Which of these steps are valid? Checking proposed lower bounds for the ³S° energy of Ar¹²⁺

In Ar¹²⁺, N = 6 electrons move around a fixed nucleus of charge Z = 18. In atomic units their nonrelativistic Hamiltonian is H = Σ h_i + Σ 1/r_ij, with h = −½∇² − Z/r and the second sum over the 15 pairs. We bound E, the lowest energy with total spin S = 1, orbital angular momentum L = 0 and odd parity, in the continuum and not just in a basis set. H conserves those and the z components of S and L, so we fix them all. States and levels of H always mean those of this sector. Working is shown rounded, but the final bounds have been verified in interval arithmetic from the exact integrals. Bounds on E are rounded outwards, and other bounds may be too. Some working uses unrounded values, so its last digits may not match, and a number printed as zero may only be small.

Shells and pairs
The levels of h are −Z²/2n², which is −162 for the K shell (1s) and −40.5 for the L shell (2s and 2p). Call everything orthogonal to them external, or X. There h ≥ −Z²/18 = −18.0. The lowest occupation of the shells is K²L⁴, with a one-electron energy of −(3/2)Z² = −486. Its only ³S° term comes from the configuration 1s² 2s 2p³. Call it Φ. Here are the hydrogenic pair states, with the mean number of pairs that Φ has in each.
pair | number | ⟨r₁₂⟩ | ⟨1/r₁₂⟩
1s² ¹S | 1 | 0.1215 | 11.25
1s2s ¹S | 1/2 | 0.3428 | 4.173
1s2s ³S | 3/2 | 0.3479 | 3.383
1s2p ¹P° | 3/2 | 0.2838 | 4.678
1s2p ³P° | 9/2 | 0.2990 | 4.063
2s² ¹S | 0 | 0.4703 | 2.707
2s2p ¹P° | 2 | 0.3737 | 3.445
2s2p ³P° | 1 | 0.4948 | 2.391
2p² ¹S | 0 | 0.3796 | 3.902
2p² ³P | 3 | 0.4010 | 2.953
2p² ¹D | 0 | 0.3924 | 3.333
The pairs 2s² ¹S and 2p² ¹S have the same symmetry. The element between them is 0.1049 for r₁₂.

The upper bound
Summed over the pairs, the repulsion is 11.25 + (1/2)·4.173 + (3/2)·3.383 + (3/2)·4.678 + (9/2)·4.063 + 2·3.445 + 2.391 + 3·2.953 = 61.9, so the hydrogenic state has the energy −424.1. With Z − q in place of Z in its orbitals, it has −(3/2)(Z² − q²) + 3.436(Z − q). That is least at q = 1.15, and gives E ≤ −426.1. Hydrogenic orbitals with the separate charges 17.6 for 1s, 16.3 for 2s and 15.4 for 2p, made orthogonal in order of n, give E ≤ −427.4.

A valid lower bound to start from
Bazley's inequality says that 1/r₁₂ ≥ Π(Π r₁₂ Π)⁻¹Π for any projector Π on pair states. For each pair we may choose Π according to where the other electrons are, since that commutes with everything that acts on the pair. Take Π to project on the KK, KL or LL pair states, whichever makes the number of K electrons 2. The resulting Hamiltonian conserves the occupation of the shells. With two K electrons, each pair within the K and L shells keeps a repulsion of 1/⟨r₁₂⟩. The exception is 2s² ¹S with 2p² ¹S, whose 2 × 2 matrix has to be inverted. That gives them 2.266 and 2.808, with −0.6261 between them. All other pairs keep nothing.

Φ keeps a repulsion of 8.229 + (1/2)·2.917 + (3/2)·2.875 + (3/2)·3.524 + (9/2)·3.345 + 2·2.676 + 2.021 + 3·2.494 = 49.2, which gives an energy of −436.8. Each other occupation that occurs in the sector has a floor under its energy.
occupation | one-electron energy ≥ | lowest term | repulsion kept | floor
K²L³X | −463.5 | 1s² 2s² 2p with 1s² 2p³ ²P° | 33.1 | −430.4
K²L²X² | −441.0 | 1s² 2s² with 1s² 2p² ¹S | 21.9 | −419.1
Of the remaining occupations that symmetry doesn't rule out, K²LX³ has the lowest floor, −404.5.
So −436.9 ≤ E ≤ −427.4. Here, as exercises, are some proposals for other steps that a proof might take. We set them knowing the answers, and any of them may be wrong on purpose. An operator inequality has to hold in every state, so one test function can refute it, but only an argument can confirm it.

Proposal 1
Bound the repulsion from above by the kinetic energy, so as to control a term of the wrong sign. For triplet pairs such as 1s2p ³P°, use 1/r₁₂ ≤ 0.011(−½∇₁² − ½∇₂²) + 8.5.
Check: In that state the two sides are 4.06 and 10.7. The pair's kinetic energy is that of its centre of mass, which can be as small as we like, plus −∇² in the relative position. A triplet's relative motion has odd angular momentum, at least l = 1. So we need the lowest such level of the hydrogenic operator −0.011∇² − 1/r, which is −1/(16·0.011) = −5.68, to be at least −8.5. The step is valid.

Proposal 2
For ψ = 2s2p ³P°, start from Bazley's inequality for a higher power, 1/r₁₂² ≥ |ψ⟩⟨ψ|/⟨r₁₂²⟩, and take the square root of both sides.
Check: The two sides don't commute, but powers between 0 and 1 preserve inequalities between positive operators all the same (Löwner and Heinz). So the step is valid. With ⟨r₁₂²⟩ = 0.278 it keeps 1.90, against 1/⟨r₁₂⟩ = 2.02.

Proposal 3
Replace the repulsion by a simpler function, with 1/r₁₂ ≥ 5.8 − 8.9r₁₂.
Check: The function 1/r + 8.9r is least at r = 1/√8.9 = 0.335, where it is 5.97. That has to be at least 5.8, so the step is valid. Summed over the pairs of Φ, the right side has the mean 15·5.8 − 8.9·5.03 = 42.2, against the 49.2 that Bazley's inequality keeps.

Proposal 4
Remove the angles, with 1/r₁₂ ≥ 0.6/max(r₁, r₂).
Check: The mean of 1/r₁₂ over directions is 1/max(r₁, r₂), which has the sum 63.2 in Φ. But the inequality has to hold in every direction. With the electrons on opposite sides at the same radius r, it needs 1/2r ≥ 0.6/r. So the step is false. The coefficient can be at most 1/2.

Proposal 5
Suppose that an outer electron feels the screening potential 3.5/(r + 0.083). Make its levels exactly solvable, with 3.5/(r + 0.083) ≥ 1.4/r − 0.041/r².
Check: Multiplied by r²(r + 0.083), this says that 2.10r² − 0.0752r + 0.00340 ≥ 0. That needs 0.0752 to be at most 2√(2.10·0.00340) = 0.169. So the step is valid. The last term lowers (l + ½)² by 0.082, to 2.17 for l = 1. So the 2p level is at least −(18 − 1.4)²/2(0.5 + √2.17)², or −35.5.

Proposal 6
Sharpen Bazley's inequality for the KL and LL pairs of Φ, by letting a pair that leaves its shells attract with strength κ = 1.7. Those pairs now lose Δ = 9.64 of their repulsion, and the parts of ψ/r₁₂ that leave their shells have a total squared norm of σ² = 81.1. The Schur complement cuts the loss to 1/(1/Δ + κ/σ²) = 8.02. Since −430.4 − κ is still high enough, E ≥ −435.2.
Check: The inequality for each pair is right. But a state pays κ once for every pair whose removal leaves the same shells as removing one of those pairs from K²L⁴. The lowest floor after paying is that of K²L³X, which has five such pairs, and falls to −430.4 − 5·1.7 = −438.9. So the step is unproved, and that floor is all that it gives.

Proposal 7
Give both ψ = 2p² ³P and the excited pair ψ′ = 2p3p ³P some repulsion, with 1/r₁₂ ≥ 2.37|ψ⟩⟨ψ| + 0.58|ψ′⟩⟨ψ′|.
Check: The mean distances are 0.4010 and 0.7482, whose inverses are 2.49 and 1.34, so each term would be valid alone. But the two states have the same symmetry, and r₁₂ has an element of size 0.108 between them. The sum is valid exactly if the 2 × 2 matrix of r₁₂ is at most diag(1/2.37, 1/0.58). The diagonal margins are 0.0209 and 0.976, and their geometric mean, 0.143, has to be at least that element. So the step is valid. The second coefficient could go up to 0.766.